The scattering length of the potential e^(−r) + 2e^(−5r) in the s wave, bounded by its Born series

In the continuum in three dimensions, H = −∇² + g v(r) (ħ = 1, mass ½), with v(r) = e^(−r) + 2e^(−5r). At zero energy and ℓ = 0 the radial function R approaches 1 − a/r. How tightly do N Born terms confine a at g = 15 and g = −1.11, and what changes with v multiplied by e^(−r)?

Bounds are rounded outwards (lower ones down, upper ones up), as is the limit on the eigenvalues x, but coefficients in formulas go to the nearest. Percentages, except shares of μ, come from the printed numbers.

Expand r R = Σ(−g)ⁿfₙ from the free solution f₀ = r. Later orders are bounded and solve −fₙ₊₁″ = v fₙ with fₙ₊₁(0) = 0. Then a = m₀g − m₁g² + m₂g³ − …, with mₙ = fₙ₊₁(∞).

v f₀ = r e^(−r) + 2r e^(−5r)
f₁ = 254/125 − (2 + r)e^(−r) − (4/125 + 2r/25)e^(−5r)
m₀ = 254/125 = 2.032
v f₁ = 254e^(−r)/125 − (2 + r)e^(−2r) + 508e^(−5r)/125 − (504/125 + 52r/25)e^(−6r) − (8/125 + 4r/25)e^(−10r)
f₂ = 88583/67500 − 254e^(−r)/125 + (3/4 + r/4)e^(−2r) − 508e^(−5r)/3125 + (443/3375 + 13r/225)e^(−6r) + (3/3125 + r/625)e^(−10r)
m₁ = 88583/67500 ≈ 1.312341
m₂ ≈ 0.9294315, m₃ ≈ 0.6675286, m₄ ≈ 0.4806783, m₅ ≈ 0.3463095, m₆ ≈ 0.2495286

These are moments of a positive measure μ on the eigenvalues x of the Birman–Schwinger kernel K = √v (−∇²)⁻¹ √v, and a = ∫ g dμ/(1 + gx). Here Tr K = 27/25 = 1.08 and Tr K² = 6161/11250 ≈ 0.54764, which exceeds each x², so 0 < x < 1/1.35. For g > −1.35, Jensen's inequality for dμ shows that (254g/125)/(1 + 88583g/137160) is below a for repulsion and above it for attraction. For x dμ it gives a ≤ 254g/125 − (88583g²/67500)/(1 + 0.708224g). For (1 − 1.35x)dμ, whose mean is (m₁ − 1.35m₂)/(m₀ − 1.35m₁) ≈ 0.221280, it gives a ≥ 0.371240g/(1 + 0.221280g) + 1.66076g/(1 + 20g/27). With m₀m₂ − m₁² ≈ 0.16637, m₀m₃ − m₁m₂ ≈ 0.13669 and m₁m₃ − m₂² ≈ 0.012182, the two-point Gauss rule sharpens the first formula to (254g/125 + 0.357154g²)/(1 + 0.821602g + 0.0732233g²). Decimals are shown rounded, while these formulas, the Born sums and the bounds use unrounded ones. The tables use such rules for N moments, fixing nodes at the ends of the range as needed (Radau, Lobatto), and gaps are relative to a as found by direct integration.

At g = 15 the series diverges, its radius being below m₀/m₁ ≈ 1.548:
N | Born sum | lower | upper | gap
1 | 30.48 | 2.51 | 30.5 | 725%
2 | −264.8 | 2.85 | 6.10 | 84%
3 | 2872 | 3.34 | 5.08 | 45%
4 | −30920 | 3.71 | 4.68 | 25%
5 | 334100 | 3.74 | 3.931 | 4.9%
6 | −3611000 | 3.8534 | 3.921 | 1.8%
7 | 3.902×10⁷ | 3.8545 | 3.8650 | 0.27%
Direct integration (uncertified) gives 3.8625, so the upper bound has 84% of the slack at N = 4.

At g = −1.11 the sector has no bound state, since 1.11 < 1.35:
N | Born sum | lower | upper | gap
1 | −2.256 | −12.7 | −2.2 | 103%
2 | −3.872 | −11.4 | −7.9 | 34%
3 | −5.144 | −10.92 | −9.81 | 11%
4 | −6.157 | −10.63 | −10.185 | 4.4%
5 | −6.967 | −10.264 | −10.20165 | 0.61%
6 | −7.615 | −10.2064 | −10.202551 | 0.038%
7 | −8.133 | −10.202660 | −10.20257123 | 0.00087%
Direct integration (uncertified) gives −10.20257179, so the four-term sum misses by 40% and the Gauss rule by 0.17%.

With v multiplied by e^(−r):
v f₀ = r e^(−2r) + 2r e^(−6r)
f₁ = 29/108 − (1/4 + r/4)e^(−2r) − (1/54 + r/18)e^(−6r)
m₀ = 29/108 ≈ 0.2685185
v f₁ = 29e^(−2r)/108 − (1/4 + r/4)e^(−4r) + 29e^(−6r)/54 − (14/27 + 5r/9)e^(−8r) − (1/27 + r/9)e^(−12r)
f₂ = 2983/62208 − 29e^(−2r)/432 + (3/128 + r/64)e^(−4r) − 29e^(−6r)/1944 + (71/6912 + 5r/576)e^(−8r) + (1/2592 + r/1296)e^(−12r)
m₁ = 2983/62208 ≈ 0.04795203
m₂ ≈ 0.009488288, m₃ ≈ 0.001908756
Now Tr K = 11/36 ≈ 0.30556 and Tr K² = 7/162 ≈ 0.043210, so 0 < x < 1/4.8. For g > −4.8, 0.0548964g/(1 + 0.0627986g) + 0.213622g/(1 + 5g/24) ≤ a ≤ 29g/108 − (2983g²/62208)/(1 + 0.197870g). At g = 15 that is 1.200 ≤ a ≤ 1.309, around the integrated 1.2454, a gap of 8.8% instead of 45%. The Gauss rule (29g/108 + 0.0142670g²)/(1 + 0.231712g + 0.00604348g²) gives a ≥ 1.2403. Numerically, the largest x is 1/4.951 instead of 1/1.388, and its share of μ 86% instead of 88%.